Is there a gap in a qubit chain with the moves 010 ↔ 100 and 101 ↔ 110?

Each site of an infinite chain has the states |0⟩, |1⟩, and H = Σhᵢ, where hᵢ acts on 3 consecutive sites as P₁ + P₂ + 2P₃, with orthogonal projectors on
P₁: 2|010⟩ − |100⟩
P₂: |101⟩ − |110⟩
P₃: |000⟩
Bound Δ, the infimum of the positive spectrum over all finite defects and domain walls between zero-energy states.

Lower bounds on the levels εₘ are rounded down.

The moves conserve the count N(1). Up to period 3, the repeating pattern on which no term acts is 1.

On 4 sites, h₁+h₂ splits the strings on which it acts into connected classes:
0000: 4
0001: 2
0010 0100 1000: [[4,−2,0], [−2,5,−2], [0,−2,11]]/5, characteristic polynomial 25x³ − 100x² + 111x − 32, eigenvalues 0.451, 1.22, 2.33
0101 0110 1001: [[13,−5,−4], [−5,5,0], [−4,0,2]]/10, characteristic polynomial x(5x² − 10x + 3), eigenvalues 0, (5 − √10)/5, (5 + √10)/5
1010 1100: [[13,−9], [−9,7]]/10, characteristic polynomial 10x² − 20x + 1, eigenvalues (10 − 3√10)/10, (10 + 3√10)/10
1011 1101 1110: [[1,−1,0], [−1,2,−1], [0,−1,1]]/2, eigenvalues 0, 1/2, 3/2

On 5 sites, h₁+h₂+h₃ has these lowest classes:
00101 00110 01001 10001: [[13,−5,−4,0], [−5,5,0,0], [−4,0,10,−4], [0,0,−4,22]]/10, characteristic polynomial 25x⁴ − 125x³ + 201x² − 113x + 16, eigenvalues 0.211, 0.776, 1.68, 2.34
01010 01100 10010 10100 11000: [[21,−9,−4,0,0], [−9,7,0,0,0], [−4,0,10,−4,0], [0,0,−4,15,−9], [0,0,0,−9,27]]/10, characteristic polynomial 1250x⁵ − 10000x⁴ + 27925x³ − 32300x² + 14598x − 1863, eigenvalues 0.206, 0.654, 1.32, 2.62, …
01011 01101 01110 10011: [[13,−5,0,−4], [−5,10,−5,0], [0,−5,5,0], [−4,0,0,2]]/10, characteristic polynomial x(x − 1)(20x² − 40x + 7), eigenvalues 0, (10 − √65)/10, 1, (10 + √65)/10
10101 10110 11001 11010 11100: [[18,−5,−9,0,0], [−5,10,0,−5,0], [−9,0,7,0,0], [0,−5,0,18,−9], [0,0,0,−9,7]]/10, characteristic polynomial (20x² − 50x + 9)(20x³ − 70x² + 49x − 2), eigenvalues 0.0435, (25 − √445)/20, 0.899, (25 + √445)/20, …
10111 11011 11101 11110: [[1,−1,0,0], [−1,2,−1,0], [0,−1,2,−1], [0,0,−1,1]]/2, characteristic polynomial x(x − 1)(2x² − 4x + 1), eigenvalues 0, (2 − √2)/2, 1, (2 + √2)/2

Lower bounds. Let εₘ be the least nonzero level of m consecutive terms with open ends. Terms more than 2 apart commute, so their products are ≥ 0, and ‖h‖ ≤ 2. Squaring the block and adding its translates, as Knabe did, then gives Δ ≥ (mεₘ − 2² × 2)/(m − 2), which no length below makes positive. A semidefinite program also looks for a γ for which H² − γH splits into positive m-term pieces and positive distant products, so Δ ≥ γ.
m | largest matrix | εₘ ≥ | in the class of | unknowns in the program | γ | seconds
3 | 5 | 0.0434 | 10101 | 17 | fails (≈ −0.52) | 0.03
4 | 9 | 0.0373 | 101011 | 65 | fails (≈ −0.0077) | 0.04
5 | 14 | 0.0323 | 1010111 | 219 | none | 0.06
6 | 28 | 0.0282 | 10101111 | – | not run | 0.03
7 | 48 | 0.0248 | 101011111 | – | not run | 0.04
8 | 90 | 0.0219 | 1010111111 | – | not run | 0.3
9 | 165 | 0.0178 | 00101111111 | – | not run | 0.1

Upper bounds. H maps a finite defect in such patterns only to other shapes and positions of it, and any positive level among these is at least Δ (z is the Bloch phase per step, tried at ±1). A search of hundreds of defects for low levels gave this example:
- …111 0 111… only hops, in steps of 1. On it 2H = 2 − z − z⁻¹. Its rank is 0 at z = 1 but 1 at z = −1. So a band rises continuously from zero, as about 0.50 times the squared change in wave number.

Hence Δ = 0, and no block of any length could give a positive bound.